Quantum Max Cut on a 3-regular graph with 12 vertices and 18 edges

On 12 qubits, hᵢⱼ = (1 − SWAPᵢⱼ)/2 projects on a singlet. Bound the top eigenvalue λ of Σ hᵢⱼ over the 18 edges 1–2, 1–5, 1–11, 2–3, 2–12, 3–4, 3–6, 4–5, 4–7, 5–6, 6–7, 7–8, 8–9, 8–10, 9–10, 9–12, 10–11, 11–12.

Bounds are rounded outwards (lower ones down, upper ones up). Percentages come from the printed bounds, and the share of λ that the matching achieves is rounded down.

Any state's score bounds λ from below. A maximum cut, {1,4,6,8,10,12} | {2,3,5,7,9,11}, misses 2–3, 8–10, and scores 16/2 as a product state. Singlets on the matching 1–11, 2–3, 4–7, 5–6, 8–10, 9–12 leave 1/4 on the other edges, and score 6 + 12/4 = 9.

From above, a star of d edges has Σh ≤ (d+1)/2, so the positive parts of 2⟨h⟩ − 1 form a fractional matching. Its dual, yᵢ + yⱼ ≥ 1 with y = 1/2 on every vertex, gives λ ≤ (18 + 6)/2 = 12.

Squares of Hermitian operators are nonnegative, and expand by h² = h and {hᵢⱼ, hᵢₖ} = (hᵢⱼ + hᵢₖ − hⱼₖ)/2. Images are under the 4 symmetries generated by (4 6) and (1 2)(3 5)(9 10)(11 12).
  (5 − 3h₁,₂ − 2(h₁,₅ + h₁,₁₁))² = 25 − 15h₁,₂ − 11(h₁,₅ + h₁,₁₁) − 3(h₂,₅ + h₂,₁₁) − 2h₅,₁₁, weight 9, 2 images
  (5 − 3(h₃,₄ + h₄,₅) − 2h₄,₇)² = 25 − 13.5(h₃,₄ + h₄,₅) − 10h₄,₇ − 4.5h₃,₅ − 3(h₃,₇ + h₅,₇), weight 8, 2 images
  (2 − (h₁,₅ + h₄,₅ + h₅,₆))² = 4 − 2(h₁,₅ + h₄,₅ + h₅,₆) − 0.5(h₁,₄ + h₁,₆ + h₄,₆), weight 84, 2 images
  (5 − 2(h₄,₇ + h₆,₇) − 3h₇,₈)² = 25 − 11(h₄,₇ + h₆,₇) − 15h₇,₈ − 2h₄,₆ − 3(h₄,₈ + h₆,₈), weight 18
  (10 − 4h₁,₁₁ − 7h₁₀,₁₁ − 3h₁₁,₁₂)² = 100 − 44h₁,₁₁ − 66.5h₁₀,₁₁ − 34.5h₁₁,₁₂ − 14h₁,₁₀ − 6h₁,₁₂ − 10.5h₁₀,₁₂, weight 4, 2 images
  (3 − 2(h₈,₉ + h₈,₁₀ + h₉,₁₀))² = 9 − 6(h₈,₉ + h₈,₁₀ + h₉,₁₀), weight 46
The weighted sum is ≥ 0, with constant 2×9×25 + 2×8×25 + 2×84×4 + 18×25 + 2×4×100 + 46×9 = 3186. Dropping non-edges, each coefficient of −h should reach 276:
  1–2: 2×9×15 = 270, short by 6
  1–5, 2–3: 9×11 + 84×2 = 267, short by 9 each
  1–11, 2–12: 9×11 + 4×44 = 275, short by 1 each
  3–4, 3–6, 4–5, 5–6: 8×13.5 + 84×2 = 276
  4–7, 6–7: 8×10 + 18×11 = 278
  7–8: 18×15 = 270, short by 6
  8–9, 8–10: 46×6 = 276
  9–10: 46×6 = 276
  9–12, 10–11: 4×66.5 = 266, short by 10 each
  11–12: 2×4×34.5 = 276
Since h ≤ 1, λ ≤ (3186 + 52)/276 < 11.7319.

Diagonalization certifies 10.82699 ≤ λ ≤ 10.82700. Measured from the lower end, the stars are 11% off and these squares 8.4%. At level k of a hierarchy, a semidefinite program finds the best sum of squares of degree-k polynomials in Paulis or swaps:
  Pauli level 1 (32 moments): λ ≤ 15.7821, 46% off
  swap level 1 (592 moments, 0.2 s): λ ≤ 11.0483, 2.0% off
  Pauli level 2 (592 moments, 0.5 s): λ ≤ 10.8898, 0.58% off
  swap level 1 plus products of two edges (2071 moments, 5 s): λ ≤ 10.82711, 0.0011% off

Uncertified ⟨h⟩ at swap level 1 (in brackets, the top eigenstate), for one edge of each symmetry class: 0.67 (0.75) on 1–2, 0.52 (0.38) on 1–5, 0.67 (0.64) on 1–11, 0.66 (0.69) on 3–4, 0.57 (0.55) on 4–7, 0.78 (0.83) on 7–8, 0.42 (0.32) on 8–9, 0.61 (0.74) on 9–10, 0.70 (0.67) on 9–12, 0.55 (0.62) on 11–12. The relaxation puts 4.024 on the 10 pairs within {3…7}, where a total spin ≥ 1/2 allows (5 − 1)(5 + 3)/8 = 4. That constraint alone gives 11.0452, closing 1% of the gap.

Total spin 6 scores 0. For each lower total spin S, the top eigenvalue, and its bound from swap level 1 with ⟨hS²⟩ = S(S+1)⟨h⟩ imposed:
  S = 5, irrep [11,1], dimension 12 − 1 = 11: x/2 ≈ 2.816, where x⁴ − 12x³ + 45x² − 55x + 20 = 0; bound 2.974
  S = 4, irrep [10,2], dimension 66 − 12 = 54: 5.495; bound 5.780
  S = 3, irrep [9,3], dimension 220 − 66 = 154: 7.485; bound 8.017
  S = 2, irrep [8,4], dimension 495 − 220 = 275: 9.153; bound 9.651
  S = 1, irrep [7,5], dimension 792 − 495 = 297: 10.293; bound 10.707
  S = 0, irrep [6,6], dimension 924 − 792 = 132: 10.827; bound 11.028
Only S = 0 has a bound reaching λ.

By the printed squares alone, the matching achieves 9/11.7319 ≥ 76.7% of λ.